The one-dimensional soft-Coulomb model of [Be–H]⁺

Four electrons on a continuous line repel by w(r) = 1/√(r² + 0.25), in atomic units. Fixed nuclei of charges 4 and 1 at x = −2 and 2 attract each with v(x) = −4/√((x + 2)² + 0.25) − 1/√((x − 2)² + 0.25). E is the lowest singlet. Nuclear repulsion is not included.

Bounds, including those on v, orbital energies and Onsager's cost, are rounded outwards (lower ones down, upper ones up). Gaps and the percentage recovered come from the printed numbers.

Cutting the line at ±10 with Neumann conditions can only lower E, and v ≥ −0.583 outside. With one, two, three or four electrons out there, their repulsion dropped and the rest bounded as below, the energy is at least −12.597 − 0.583 = −13.180, −10.880 − 2 × 0.583 = −12.046, −6.185 − 3 × 0.583 = −7.934 or −4 × 0.583 = −2.332. So a lower bound for |x| < 10 holds on the whole line, up to −13.180.

At the nuclei, v(−2) = −8 − 1/√16.25 = −8.248 and v(2) = −4/√16.25 − 2 = −2.992. Inside the cuts, orbitals 1 to 5 have energies of at least −6.185, −3.356, −2.313, −2.053, −1.461. Dropping w gives E ≥ −2 × 6.185 − 2 × 3.356 = −19.082.

Onsager: w is positive definite, so the four electrons with countercharges 2.2 and 0.5 at −2 and 2 have energy ≥ 0, self-terms included. In place of their repulsion, v becomes −1.8/√((x + 2)² + 0.25) − 0.5/√((x − 2)² + 0.25), at a cost of ½(4 + 2.2² + 0.5²)w(0) + 1.1w(4) ≤ 9.363. The new levels inside the cuts give E ≥ −2 × 2.496 − 2 × 1.120 − 9.363 = −16.595, recovering 46% of w's effect (about 5.35).

A preliminary trial state gives E ≤ −13.71. Bazley's inequality w ≥ P[P(w + c)⁻¹P]⁻¹P − c holds for any projection P and shift c > 0. If P keeps the orbital products with energy under the cutoff −13.71 + 6c, all others stay at or above −13.71, and a finite matrix gives the bound. Projected singly, the pairs in the orbitals (1,1,2,2), even or odd under exchange, would trade means for harmonic means:
pair | number | ⟨w⟩ | 1/⟨1/(w + 0.15)⟩ − 0.15
(1,1) even | 1 | 1.517 | 1.400
(1,2) odd | 3 | 1.116 − 0.181 ≈ 0.935 | 0.838
(1,2) even | 1 | 1.116 + 0.181 ≈ 1.297 | 1.117
(2,2) even | 1 | 1.059 | 0.822
First order is about −19.082 + 1.517 + 3 × 0.935 + 1.297 + 1.059 ≈ −12.404. The cutoff −12.81 keeps 110 singlets and gives −13.851. The best trial state's main configurations in the first eight orbitals have these uncertified weights.
orbitals | energy | in that matrix's lowest state | in the best trial state
(1,1,2,3) | −2 × 6.185 − 3.356 − 2.313 = −18.039 | 0.5903 | 0.5809
(1,1,2,4) | −2 × 6.185 − 3.356 − 2.053 = −17.779 | 0.2907 | 0.2838
(1,1,3,5) | −2 × 6.185 − 2.313 − 1.461 = −16.144 | 0.0206 | 0.0241
(1,1,3,4) | −2 × 6.185 − 2.313 − 2.053 = −16.736 | 0.0176 | 0.0199
(1,1,2,2) | −2 × 6.185 − 2 × 3.356 = −19.082 | 0.0191 | 0.0193
(1,1,4,5) | −2 × 6.185 − 2.053 − 1.461 = −15.884 | 0.0121 | 0.0146
(1,1,2,5) | −2 × 6.185 − 3.356 − 1.461 = −17.187 | 0.0145 | 0.0133
all others | – | 0.0351 | 0.0441

Rayleigh–Ritz with walls at ±10 gives upper bounds, and gaps are relative to w's effect, 5.35.
c | cutoff | Neumann states | lower | upper | gap | time
0.15 | −12.81 | 110 | −13.86 | −13.72 | 2.6% | 90 ms
0.5 | −10.71 | 303 | −13.783 | −13.728 | 1.0% | 0.18 s
1 | −7.71 | 1121 | −13.754 | −13.732 | 0.41% | 0.90 s
At the fixed cutoff −10.71, c = 0.025 gives −13.812, c = 0.25 gives −13.795, c = 0.5 gives −13.783 and c = 0.55 gives only the omitted states' −10.71 − 6 × 0.55 = −14.01. Altogether −13.754 ≤ E ≤ −13.732.

Moving the two nuclei gives:
distance | nuclear repulsion | that plus E
3 | 4w(3) = 1.3152 | [−12.814, −12.779]
3.5 | 4w(3.5) = 1.1314 | [−12.787, −12.751]
4 | 4w(4) = 0.9923 | [−12.762, −12.739]
4.5 | 4w(4.5) = 0.8835 | [−12.771, −12.733]
5.5 | 4w(5.5) = 0.7243 | [−12.769, −12.730]